8 + 6 unequal charges on the sphere S² with the Yukawa repulsion exp(−2r)/r

14 classical particles lie on the unit sphere in ℝ³: 8 of kind A with charge q = 1 and 6 of kind B with charge q = 2. A pair at chord distance r has the energy qq′ times exp(−2r)/r. Enclose the lowest total energy E₀.

Bounds are rounded outwards (lower ones down, upper ones up). Unless stated otherwise, gaps come from the printed bounds.

Write exp(−2r)/r as f(t), with t = x·y = 1 − r²/2. The zonal polynomials of S² are P₁ = t, P₂ = (3t² − 1)/2, P₃ = (5t³ − 3t)/2, P₄ = (35t⁴ − 30t² + 3)/8, … By the addition theorem, Σ_ij z_i z_j P_k(t_ij) ≥ 0 for any weights z.

First take z = q. Then any h = Σ c_k P_k ≤ f with c₁, c₂, … ≥ 0 gives E₀ ≥ [400c₀ − 32h(1)]/2, as Σq = 20 and Σq² = 32. That is the Delsarte–Yudin problem for M = 25/2 ≈ 12.5 equal particles. If their low multipoles vanished, a particle's partners would have Σ t^j = M⟨t^j⟩ − 1, with the uniform average ⟨t^j⟩, that is −1, 3.1667, −1, 1.5, −1, 0.7857, … The best h of degree m touches f at the nodes t of their Gauss or Radau rule, with weights w, and proves 16 Σ w f. The table uses the unrounded t and w.
m | t (w) | f(t) | lower bound
1 | −2/23 (11.5) | 0.03554 | 6.53
2 | −1 (2.8), 0.206 (8.7) | 0.009158, 0.06388 | 9.30
3 | −0.636 (5.41), 0.401 (6.09) | 0.01484, 0.1023 | 11.25
4 | −1 (1.08), −0.432 (5.3), 0.463 (5.12) | 0.009158, 0.02002, 0.1214 | 11.800
5 | −0.936 (1.49), −0.390 (5.01), 0.469 (5) | 0.009925, 0.02136, 0.1236 | 11.843

A single h touches f at the same t for all pairs, whatever their charges. Instead give pairs of the kinds a and b their own h_ab = c_ab + Σ G_k[a, b] P_k ≤ f. If the matrices G_k are positive semidefinite, each multipole term T_k = ½ Σ_ij q_i q_j G_k[a_i, a_j] P_k(t_ij) is nonnegative, and E is a constant plus Σ_pairs qq′(f − h_ab) + Σ T_k. A certificate of degree 4, checked in interval arithmetic, is
h_AA = 0.109687 + 0.2158 P₁ + 0.18556 P₂ + 0.11511 P₃ + 0.04482 P₄
h_AB = 0.101867 + 0.18564 P₁ + 0.14675 P₂ + 0.07795 P₃ + 0.02413 P₄
h_BB = 0.092917 + 0.1597 P₁ + 0.11606 P₂ + 0.05312 P₃ + 0.013 P₄
The G_k pass an exact positivity test, with determinants 1.1×10⁻⁶, 5.3×10⁻⁷, 3.8×10⁻⁵, 4.0×10⁻⁷. The constant is qq′c_ab for each pair, less ½q² Σ_k G_k[a, a] for each particle:
E₀ ≥ 28 × 0.109687 + 96 × 0.101867 + 60 × 0.092917 − 4 × 0.56129 − 12 × 0.34188 = 12.077768.

Semidefinite programs give the best certificates. The middle columns are the dual optimum's nearest shell with at least 0.05 partners, as t (partners), and are uncertified.
degree | A around A | A around B | B around B | lower bound | seconds
1 | −0.026 (7) | −0.077 (8) | −0.13 (5) | 6.56 | 0.06
2 | 0.293 (5.83) | 0.22 (5.6) | 0.141 (4.08) | 9.37 | 0.1
4 | 0.603 (3.04) | 0.484 (3.31) | 0.35 (2.62) | 12.078 | 0.1
5 | 0.647 (2.1) | 0.501 (3.64) | 0.341 (2.29) | 12.2398 | 0.1
6 | 0.633 (1.93) | 0.508 (3.82) | 0.354 (1.96) | 12.2505 | 0.1
10 | 0.631 (1.92) | 0.511 (3.79) | 0.37 (1.85) | 12.2671 | 0.3
18 | 0.63 (1.87) | 0.511 (3.84) | 0.37 (1.8) | 12.2672 | 0.6

The best of 800 numerical descents (point group C2) has its nearest pairs in these ranges (up to four in a row).
pairs | t (partners) | energy of all such pairs
A around A | 0.67 to 0.55 (3.25), 0.06 (0.5), −0.04 to −0.07 (1.75), −0.6 (0.5) | 3.19254
A around B | 0.58 to 0.42 (2.33), −0.08 to −0.3 (2.33), −0.39 to −0.46 (1.33), −0.61 (0.67) | 5.21891
B around B | 0.42 to 0.34 (3), −0.5 to −0.51 (1), −0.61 (0.67), −0.96 (0.33) | 3.91592
So 12.2672 ≤ E₀ ≤ 12.3274. Relative to the upper bound, the gap is 3.9% with a single h of degree 5, and with matrices 47% at degree 1, 24% at 2, 2.0% at 4, 0.71% at 5, 0.62% at 6, 0.49% at 10 and 0.49% at 18.

From unrounded values, the last gap comes from f − h on AB pairs (25%), f − h on AA pairs (24%), T₆ (13%), f − h on BB pairs (9%) and other terms, each no larger (29% in all). In the degree-18 certificate, the top eigenvectors of G₁, G₂, …, times the charges, weight a B 1.67, 1.5, 1.27, 0.96, 0.5, −0.45 times as much as an A, against the charge ratio 2.